The 5fσ level of NLi⁹⁺ at R = 6 bohr

An electron in ℝ³ has H = −½Δ − 7/r_A − 3/r_B in atomic units, with A and B fixed 6 apart. In ξ = (r_A+r_B)/6 and η = (r_B−r_A)/6, 5fσ has axial angular momentum m = 0, one node in ξ and 3 nodes in η. We enclose the 5fσ eigenvalue E.

Bounds are rounded outwards (lower ones down, upper ones up). Gaps and percentages come from the printed numbers, unless stated otherwise.

At R = 0 the level is the 5f state of charge 10, at −2. 2sσ, 3pσ, 4dσ and 5fσ never cross, so at large R they end at −49/8 (n = 2 on A), −49/18 (n = 3 on A), −49/32 (n = 4 on A) and −9/8 (n = 2 on B), 5fσ with parabolic numbers n₁ = 1, n₂ = 0.

With E = −(1/18)p², 2r_Ar_B(H−E) splits into
X = −∂(ξ²−1)∂ + p²(ξ²−1) − 60ξ on ξ > 1 and Y = −∂(1−η²)∂ + p²(1−η²) − 24η on |η| < 1.
Let α be X's second eigenvalue, and β Y's fourth. Both grow with p, and they cancel at the p of 5fσ. So any p and λ with α ≥ λ ≥ −β prove E ≥ −(1/18)p², and the reverse inequalities prove the reverse.

For a lower bound take p = 6.15 and λ = −33.5, and put ν = 60/2p = 200/41 and x = 12.3(ξ−1). Expand in Laguerre functions, f = e^(−x/2) Σ cₖLₖ(x). X is the diagonal 24.6(k+1/2) − ν(ν−1) − 60, plus D†D with D = x d/dx + x/2 − 159/41. D†D is a sum of squares that link neighbouring k. Dropping the squares that reach k ≥ 4 can only lower X + 33.5. It leaves a diagonal tail ≥ 65.2 and this form, exact in the proof and rounded here:
−33.12c₀² − 8.517c₁² + 16.08c₂² + 40.68c₃² + (3.878c₀ + c₁)² + (2.878c₁ + 2c₂)² + (1.878c₂ + 3c₃)².
Gaussian elimination, here and below on the exact form, gives the pivots −18.1 (c₀), 1.60 (c₁), 2.87 (c₂), 38.6 (c₃). Each negative one counts an eigenvalue under λ, and with one negative pivot, α ≥ −33.5.

On series Σ (2l+1)uₗPₗ(η) of Legendre polynomials, Y − 33.5 has the form Σ [(2l+1)(l²+l−57.5)uₗ² + 24(l+1)(uₗ−uₗ₊₁)² + 37.8225(l+1)(l+2)(uₗ−uₗ₊₂)²/(2l+3)]. Dropping the squares that reach l ≥ 11 leaves a tail ≥ 74.5 and this symmetric 11×11 band matrix:
l | diagonal | to l+1 | to l+2 | pivot
0 | −8.285 | −24 | −25.22 | −8.29
1 | −49.11 | −48 | −45.39 | 20.4
2 | −47.45 | −72 | −64.84 | −1.43
3 | −21.06 | −96 | −84.05 | 63.7
4 | 46.49 | −120 | −103.2 | −3492
5 | 167.7 | −144 | −122.2 | 208
6 | 354.9 | −168 | −141.2 | 226
7 | 619.9 | −192 | −160.2 | 238
8 | 974.9 | −216 | −179.2 | 350
9 | 1234 | −240 | – | 530
10 | 1522 | – | – | 1007
With 3 negative pivots, β ≥ 33.5 and E ≥ −(1/18)(6.15)² ≥ −2.102.

For an upper bound keep every square, but set the coefficients with k ≥ 4 or l ≥ 11 to zero, which can only raise α and β. At p = 6.1, λ = −33.5 and ν = 300/61, X + 33.5 gives
−33.57c₀² − 9.169c₁² + 15.23c₂² + 39.63c₃² + (3.918c₀ + c₁)² + (2.918c₁ + 2c₂)² + (1.918c₂ + 3c₃)² + (0.9180c₃)²,
with pivots −18.2 (c₀), 1.19 (c₁), −5.75 (c₂), 55.2 (c₃), so α < −33.5. Y − 33.5 gives Σ [(2l+1)(l²+l−57.5)uₗ² + 24(l+1)(uₗ−uₗ₊₁)² + 37.21(l+1)(l+2)(uₗ−uₗ₊₂)²/(2l+3)]:
l | diagonal | to l+1 | to l+2 | pivot
0 | −8.693 | −24 | −24.81 | −8.69
1 | −49.85 | −48 | −44.65 | 16.4
2 | −48.90 | −72 | −63.79 | −3.69
3 | −23.16 | −96 | −82.69 | −73.0
4 | 43.77 | −120 | −101.5 | 1616
5 | 164.4 | −144 | −120.2 | 191
6 | 350.9 | −168 | −138.9 | 202
7 | 615.3 | −192 | −157.6 | 175
8 | 969.7 | −216 | −176.3 | 53.4
9 | 1426 | −240 | – | −4542
10 | 1996 | – | – | 2368
With 4 negative pivots, β < 33.5 and E < −2.067.

Keeping N Laguerre and L Legendre terms, and tuning p, gives these bounds on E. The spreads are the distances between the two bounds on α, and on β, at the true p.
N | L | α spread | β spread | lower | upper | gap/(−E) | time
0 | 0 | – | – | −8.76 | none | – | 7 ms
3 | 5 | 0.2 | 25 | −3.51 | −1.77 | 83% | 10 ms
3 | 7 | 0.2 | 4 | −2.22 | −1.99 | 11% | 9 ms
3 | 9 | 0.2 | 1 | −2.140 | −2.076 | 3.1% | 7 ms
4 | 11 | 0.0006 | 0.05 | −2.0895 | −2.0872 | 0.11% | 8 ms
4 | 13 | 0.0006 | 0.0006 | −2.087549 | −2.087495 | 0.0026% | 8 ms
5 | 15 | 2×10⁻⁸ | 4×10⁻⁶ | −2.08750263 | −2.08750246 | 8.1×10⁻⁶% | 9 ms
The first row, with no squares, solves 6p + 30/p − 900/p² = 72. With long cuts but one whole group of squares omitted, the bound is −3.78 without p²(1−η²) (81% too low), −3.56 without 24(1−η) (71% too low) and −2.40 without D†D (15% too low).

Uncertified, the eigenfunctions of X and Y for 5fσ have ⟨ξ⟩ = 1.294, ⟨ξ²⟩ = 1.730, ⟨η⟩ = 0.316 and ⟨η²⟩ = 0.409. So ⟨1/r_A⟩ = (1/3)(1.294 + 0.316)/(1.730 − 0.409) = 0.406, ⟨1/r_B⟩ = (1/3)(1.294 − 0.316)/(1.730 − 0.409) = 0.247. Their unrounded values give ⟨−½Δ⟩ = 1.50 and, by the virial theorem, dE/dR = 0.099.

Stretching NLi⁹⁺ in 5fσ, cuts that reach a gap of 0.01% before rounding give:
R | p | N | L | E
3 | 3.3 | 4 | 10 | [−2.4818, −2.4816]
6 | 6.1 | 4 | 13 | [−2.0876, −2.0874]
10 | 9.4 | 4 | 11 | [−1.7628, −1.7626]
15 | 13 | 4 | 13 | [−1.5628, −1.5626]
25 | 21 | 4 | 16 | [−1.3944, −1.3941]
50 | 40 | 4 | 23 | [−1.2623, −1.2622]
At R = 3 the level is below both its limits, so neither −2 nor −9/8 bounds it from below.